Bounds on the addition energy of a seven-site cluster with 12 bonds in the extended Hubbard model

The seven sites have one orbital each, and the 12 bonds are 1–2–3–4–5–6, 1–3, 1–4, 2–4, 2–6, 2–7, 4–6 and 5–7. The Hamiltonian is H = −t Σ hᵢⱼ + U Σ nᵢ↑nᵢ↓ + V Σ (nᵢ − 1)(nⱼ − 1), where hᵢⱼ = Σσ (c†ᵢσ cⱼσ + h.c.) hops along a bond. Here t = −1, U = 3 and V = 0.5 on the bonds, so energies are in units of |t|.

E(N) is the lowest energy of this finite lattice model with N electrons and any spin. We bound Δ = E(5) + E(3) − 2E(4).

Bounds are rounded outwards (lower ones down, upper ones up). Differences and percentages come from the printed numbers.

The one-electron levels are −2.226, −1.607, −1, −0.412, 0.291, 1.265 and 3.689, so four free electrons close a shell below a gap of 0.607. Site by site, the frontier orbitals are (0.33, −0.14, 0.33, −0.73, 0.27, 0.37, −0.08) at −1.607 and (0.71, 0, −0.71, 0, 0, 0, 0) at −1. The interaction alone is least for occupations such as 0101100, 1101100 and 1111100, with 3, 4 and 5 electrons.

energy | N = 3 | N = 4 | N = 5 | second difference
free electrons | −6.059 | −7.666 | −8.666 | 0.607
least interaction energy | 0.5 | 0 | 0 | 0.5
best determinant found (upper bounds) | −3.984 | −5.564 | −6.530 | 0.614
numerical eigenvector (upper bounds) | −4.206 | −5.864 | −6.941 | 0.581

The numerical eigenvectors have spins 1/2, 0 and 1/2. To prove Δ > 0, lower bounds on E(3) and E(5) must add up to more than 2×(−5.864) = −11.728. For each N we minimize ⟨H⟩ over moments for which ⟨A†B⟩ is a positive semidefinite matrix and ⟨A†(Σnᵢ − N)⟩ = 0, averaging over the symmetry (1↔3), and verify the dual solution in interval arithmetic. For N = 3 and 5 every multiplet has a member with total Sᶻ = ½, so that is fixed too. Operators that lead to an impossible sector are set to annihilate the state. Rung 0 draws A and B from 1, cᵢσ, nᵢ, nᵢ↑nᵢ↓, cᵢ↑cᵢ↓ and the spins Sᵢ, and each later rung adds a family, all together with adjoints, spin-rotated images and i ↔ j.

rung | added | most moments | seconds | E(3) ≥ | E(4) ≥ | E(5) ≥ | Δ ≥ | Δ ≤
0 | – | 223 | 0.1 | −5.152 | −7.473 | −8.795 | −2.219 | 3.799
1 | nᵢ↓cᵢ↑ on the 7 sites | 317 | 0.3 | −4.775 | −6.689 | −7.764 | −0.811 | 2.231
2 | c†c and cc on all 21 pairs (the D, Q and G conditions) | 1357 | 7.2 | −4.207 | −5.909 | −7.006 | 0.515 | 0.671
3 | Sᶻᵢcⱼ↑ + S⁻ᵢcⱼ↓ on the 12 bonds | 1799 | 11 | −4.207 | −5.904 | −6.995 | 0.526 | 0.661
4 | nᵢcⱼ↑ on the 12 bonds | 2562 | 26 | −4.207 | −5.896 | −6.981 | 0.540 | 0.645
5 | c†ⱼ↓cᵢ↑cᵢ↓ on the 12 bonds | 3613 | 49 | −4.207 | −5.884 | −6.969 | 0.552 | 0.621

Rung 2 is the first to prove Δ > 0. By the last, four electrons are favoured over both 3 and 5 for every chemical potential between −5.864 + 4.207 = −1.657 and −6.969 + 5.864 = −1.105. The last brackets on the three energies are 0.001, 0.020 and 0.028 wide, which makes that on Δ 0.069 wide, or 12% of the trial states' |Δ|.

Rung 4 gives these bounds when it is told less about the sector.

rung 4 with | E(3) ≥ | E(4) ≥ | E(5) ≥ | Δ ≥ | Δ ≤
no condition on Sᶻ | −4.216 | −5.896 | −7.003 | 0.509 | 0.645
only ⟨Σnᵢ⟩ = N | −4.219 | −5.908 | −7.009 | 0.500 | 0.669

These are some of the last rung's uncertified moments, with the symmetry-averaged trial states' in brackets.

moment | N = 3 | N = 4 | N = 5
⟨n₁⟩ | 0.150 (0.150) | 0.381 (0.345) | 0.746 (0.747)
⟨n₂⟩ | 0.806 (0.806) | 0.805 (0.818) | 0.748 (0.748)
⟨n₄⟩ | 0.711 (0.711) | 0.941 (0.984) | 0.963 (0.970)
⟨n₅⟩ | 0.445 (0.444) | 0.611 (0.621) | 0.666 (0.664)
⟨n₆⟩ | 0.384 (0.384) | 0.449 (0.448) | 0.621 (0.618)
⟨n₇⟩ | 0.356 (0.356) | 0.433 (0.438) | 0.509 (0.506)
Σ⟨nᵢ↑nᵢ↓⟩ | 0.156 (0.157) | 0.355 (0.404) | 0.422 (0.447)

Around other electron numbers, rung 4 gives:

N | E(N) ≥ | E(N) ≤ | Δ ≥ | trial Δ | Δ ≤
2 | −1.534 | −1.533 | – | – | –
3 | −4.207 | −4.206 | 0.982 | 1.015 | 1.017
4 | −5.896 | −5.864 | 0.540 | 0.581 | 0.645
5 | −6.981 | −6.941 | 1.035 | 1.234 | 1.314
6 | −6.951 | −6.784 | 0.465 | 0.601 | 0.935
7 | −6.122 | −6.026 | 0.407 | 0.652 | 0.844
8 | −4.694 | −4.616 | – | – | –